Free energy of a spin-1 Heisenberg cluster of six sites

Quantum spins a, b, c, d, e, f of size 1 have H = ΣJ S·S′ = a·b + a·e + a·f + c·d + d·e + d·f − b·c. With ħ and Boltzmann's constant 1, bound F = −T ln Z at T = 1.

Bounds are rounded outwards (lower ones down, upper ones up), and the gaps between them come from the printed numbers.

There are 3⁶ = 729 states. With X = S(S + 1) = 2, the means mₙ of Hⁿ over them are m₁ = 0, m₂ = ΣJ²XX′/3 = (6×2² + 2²)/3 = 28/3 and, with no triangles, m₃ = −ΣJ³XX′/6 = −(6×2² − 2²)/6 = −10/3. Exact integer traces give the next ones as 2152/9, −9890/27, 251432/27, −2452646/81.

Adding angular momenta, a·(b + e + f) ≥ −4, −b·c ≥ −1 and d·(c + e + f) ≥ −4, so H ≥ −9. Likewise a·(b + e + f) ≤ 3, −b·c ≤ 2 and d·(c + e + f) ≤ 3, so H ≤ 8.

Z/729 is the mean over the spectrum of φ(x) = exp(−x), whose derivatives alternate in sign. A Gauss, Radau or Lobatto rule replaces the spectrum by a few weighted nodes with the same first K moments. It fixes none, one or both of those two ends as nodes, and the others are the roots of an orthogonal polynomial. By Hermite's remainder it overestimates Z if it has a node at −9, and otherwise underestimates it.
K = 2: Radau gives (28/271) φ(−9) + (243/271) φ(28/27) ≈ 837.2 + 0.3, so F ≥ −13.323.
   Radau gives (48/55) φ(−7/6) + (7/55) φ(8) ≈ 2.803 + 4×10⁻⁵, so F ≤ −7.622.
K = 3: Lobatto gives 0.056598 φ(−9) + 0.8693 φ(−9/94) + 0.07408 φ(8) ≈ 458.62 + 0.96 + 2×10⁻⁵, so F ≥ −12.722.
   Gauss, from the roots of 42x² + 15x − 392, gives 0.4708 φ(−3.239) + 0.5292 φ(2.882) ≈ 12.01 + 0.03, so F ≤ −9.079.
K = 4: Radau, from the roots of 8625x² − 15243x − 61498, gives 0.0245404 φ(−9) + 0.6017 φ(−1.929) + 0.3738 φ(3.696) ≈ 198.9 + 4.1 + 0.009, so F ≥ −11.905.
   Radau, from the roots of 3624x² + 9438x − 24323, gives 0.312506 φ(−4.20168) + 0.6539 φ(1.597) + 0.03356 φ(8) ≈ 20.87 + 0.13 + 1×10⁻⁵, so F ≤ −9.636.
K = 5: Lobatto, from the roots of 552837x² + 90161x − 3839662, gives 0.01695 φ(−9) + 0.4679 φ(−2.718) + 0.4953 φ(2.555) + 0.01984 φ(8) ≈ 137.3 + 7.1 + 0.04 + 7×10⁻⁶, so F ≥ −11.565.
   Gauss, from the roots of x³ + 1.6563x² − 25.028x − 12.126, gives 0.1357 φ(−5.684) + 0.6270 φ(−0.4739) + 0.2373 φ(4.502) ≈ 39.91 + 1.01 + 0.003, so F ≤ −10.303.
K = 6: Radau, from the roots of x³ − 1.6276x² − 19.224x + 11.289, gives 0.010694 φ(−9) + 0.26504 φ(−3.955) + 0.55953 φ(0.5694) + 0.16474 φ(5.013) ≈ 86.7 + 13.8 + 0.3 + 0.001, so F ≥ −11.205.
   Radau, from the roots of x³ + 4.25305x² − 18.2648x − 29.5540, gives 0.084982 φ(−6.3880) + 0.5584 φ(−1.334) + 0.3454 φ(3.469) + 0.01119 φ(8) ≈ 50.54 + 2.12 + 0.01 + 4×10⁻⁶, so F ≤ −10.555.

Twenty traces took 0.3 s. Gaps are relative to −T ln 729 − F, which is 4.35 at the last row's midpoint, and some odd K are skipped.
K | F ≥ | F ≤ | gap
6 | −11.205 | −10.555 | 15%
7 | −11.084 | −10.791 | 6.7%
8 | −10.988 | −10.865 | 2.8%
9 | −10.964 | −10.920 | 1.0%
10 | −10.949 | −10.932 | 0.39%
12 | −10.9427 | −10.9413 | 0.032%
14 | −10.942117 | −10.942035 | 0.0019%
16 | −10.9420713 | −10.9420679 | 7.8×10⁻⁵%
For the lower bound at K = 6, the bond-by-bond floor −13 gives −12.643, and the floor −8.80 from a certified diagonalization gives −11.154.

The susceptibility has χT = tr M²e^(−H/T)/Z, with M = ΣSᶻ. The same rules bound that trace, on the spectrum weighted by M², and it is divided by the opposite bound on Z. The mean of M² over all states is ΣX/3 = 4, that of M²H is (2/9)ΣJXX′ = 40/9, and higher powers of H give 124/3, 856/9, 84436/81, 61720/27. With K = 12:
T | F ≥ | F ≤ | χT ≥ | χT ≤
4 | −27.556 | −27.555 | 3.043 | 3.044
2 | −15.555 | −15.554 | 2.438 | 2.439
1 | −10.943 | −10.941 | 2.020 | 2.027
1/2 | −9.66 | −9.60 | 1.78 | 2.19
1/4 | −9.30 | −9.12 | 0.94 | 4.09